Free energy of the Ising antiferromagnet on the triangular lattice with second neighbours

The infinite triangular lattice with second neighbours has a site at each integer (x,y). Bonds join sites that differ by (1,0), (0,1), (1,−1), (1,1), (2,−1) or (1,−2). Each site has a spin + or −, and δᵢⱼ is 1 for equal spins and 0 otherwise. The Boltzmann weight has a factor (10/11)^δᵢⱼ for each bond. Up to a shift of the energy's zero, that is H = −ΣJσᵢσⱼ with βJ = −0.048. Z sums these weights on a box of N sites with free boundaries. Bound p = lim (ln Z)/N, which is −βf per site.

Bounds are rounded outwards (lower ones down, upper ones up). Gaps and percentages come from the printed numbers, unless stated otherwise.

The best product state found is uniform. By Gibbs–Bogoliubov, p is at least any state's entropy plus its mean log weight, here ln 2 + 3 ln(10/11), so p ≥ 0.4072.

Order the sites by y, then x, and write the weight as a product of one factor W per site, which depends on that site and on a few earlier ones, its shield. Summing over the last site turns its W into a number R(shield), and so on backwards, so each site multiplies Z by between min R and max R. Moving a positive factor from some sites in one W to their translates in another leaves p unchanged, and can make R more even. Site 0 is the origin, and its shield is the first k of 1, 2, … = (−1,0), (2,−1), (1,−1), (0,−1), (−1,−1), (1,−2), (−2,0), (3,−1), (−3,0), (2,−2), (4,−1), (3,−2), (−4,0), (5,−1). Shield states are listed up to reversing all spins.

With nothing moved, only the sites that interact with site 0 matter.
W = (10/11)^(δ₀₁ + δ₀₂ + δ₀₃ + δ₀₄ + δ₀₅ + δ₀₆), so R(++++++) = 0.564 + 1 = 1.564, R(+++++−) = R(++++−+) = R(+++−++) = R(++−+++) = R(+−++++) = R(+−−−−−) = 0.621 + 0.909 = 1.530, R(+++−−−) = R(++−+−−) = R(++−−+−) = R(++−−−+) = R(+−++−−) = R(+−+−+−) = R(+−+−−+) = R(+−−++−) = R(+−−+−+) = R(+−−−++) = 2×0.7513 ≈ 1.503, and otherwise R = 1.509.
Hence, rounding outwards, 1.502 ≤ e^p ≤ 1.565, and 0.406 ≤ p ≤ 0.448.

At k = 6, move factors from 2,3 to 0,1; 2,6 to 0,5; 3,4 to 0,1; 4,5 to 0,1 and 5,6 to 0,2.
W = (10/11)^(δ₀₁ + δ₀₂ + δ₀₃ + δ₀₄ + δ₀₅ + δ₀₆) · (115/114)^(3δ₀₁ − δ₂₃ − δ₃₄ − δ₄₅) · (124/123)^(δ₀₂ + δ₀₅ − δ₂₆ − δ₅₆). The 32 sums run from R(+++−−−) = 0.758 + 0.738 = 1.496 to R(+−++−+) = 0.695 + 0.833 = 1.528.
Hence, rounding outwards, 1.496 ≤ e^p ≤ 1.528, and 0.402 ≤ p ≤ 0.424.

Next, arbitrary moved factors are optimized for each side separately, the lower one by a local search. The upper bound is then the Markov entropy decomposition, which replaces the entropy per site by that of a site given its shield. Gaps are relative to Δ = p − 0.4072, the gain over uniformly random states, which is 0.0060 at the midpoint of the best bounds.
k | shield states | p ≥ | p ≤ | gap/Δ | time
6 | 32 | 0.407 | 0.419 | 200% | 0.1 s
7 | 64 | 0.4093 | 0.4168 | 125% | 0.1 s
8 | 128 | 0.4093 | 0.4168 | 125% | 0.2 s
9 | 256 | 0.4111 | 0.4153 | 70% | 0.2 s
10 | 512 | 0.41276 | 0.41350 | 12% | 0.2 s
11 | 1,024 | 0.41276 | 0.41344 | 11% | 0.4 s
12 | 2,048 | 0.41301 | 0.41330 | 4.8% | 1 s
13 | 4,096 | 0.41301 | 0.41330 | 4.8% | 4 s
14 | 8,192 | 0.41302 | 0.41329 | 4.5% | 24 s

Adding (2,−2) at k = 10 divides the gap by 5.7, while adding (3,−1) at k = 8 doesn't change it to the digits shown. The table's lower bounds first beat the product state's at k = 7. The Bethe approximation, 0.41403, lies 12% of Δ above the best upper bound. At k = 10, the upper bound is 0.448 with nothing moved, no better with one-site factors, 0.41352 with pairs, no better with triples and 0.41350 with four-site factors, as with all factors. Leaving one site that doesn't interact with site 0 out of the k = 10 shield raises the unrounded upper bound by these shares of Δ: (−2,0) 56%, (3,−1) 20%, (−3,0) 27%, (2,−2) 29%.

The local distribution that attains the k = 14 upper bound has, uncertified, ⟨δᵢⱼ⟩ = 0.480, against 0.500 in the product state. With the weight (10/11)^(δᵢⱼ) changed to w^(δᵢⱼ), w = 500/561 gives p ≤ 0.35648 and w = 51/55 gives p ≤ 0.47053. As p is convex in ln w, with slope 6⟨δᵢⱼ⟩, chords to p ≥ 0.41302 prove 0.4758 ≤ ⟨δᵢⱼ⟩ ≤ 0.4841, averaged over bonds. For the entropy s = p − 6⟨δᵢⱼ⟩ ln(10/11) that means 0.6851 ≤ s ≤ 0.6902, out of ln 2 = 0.693.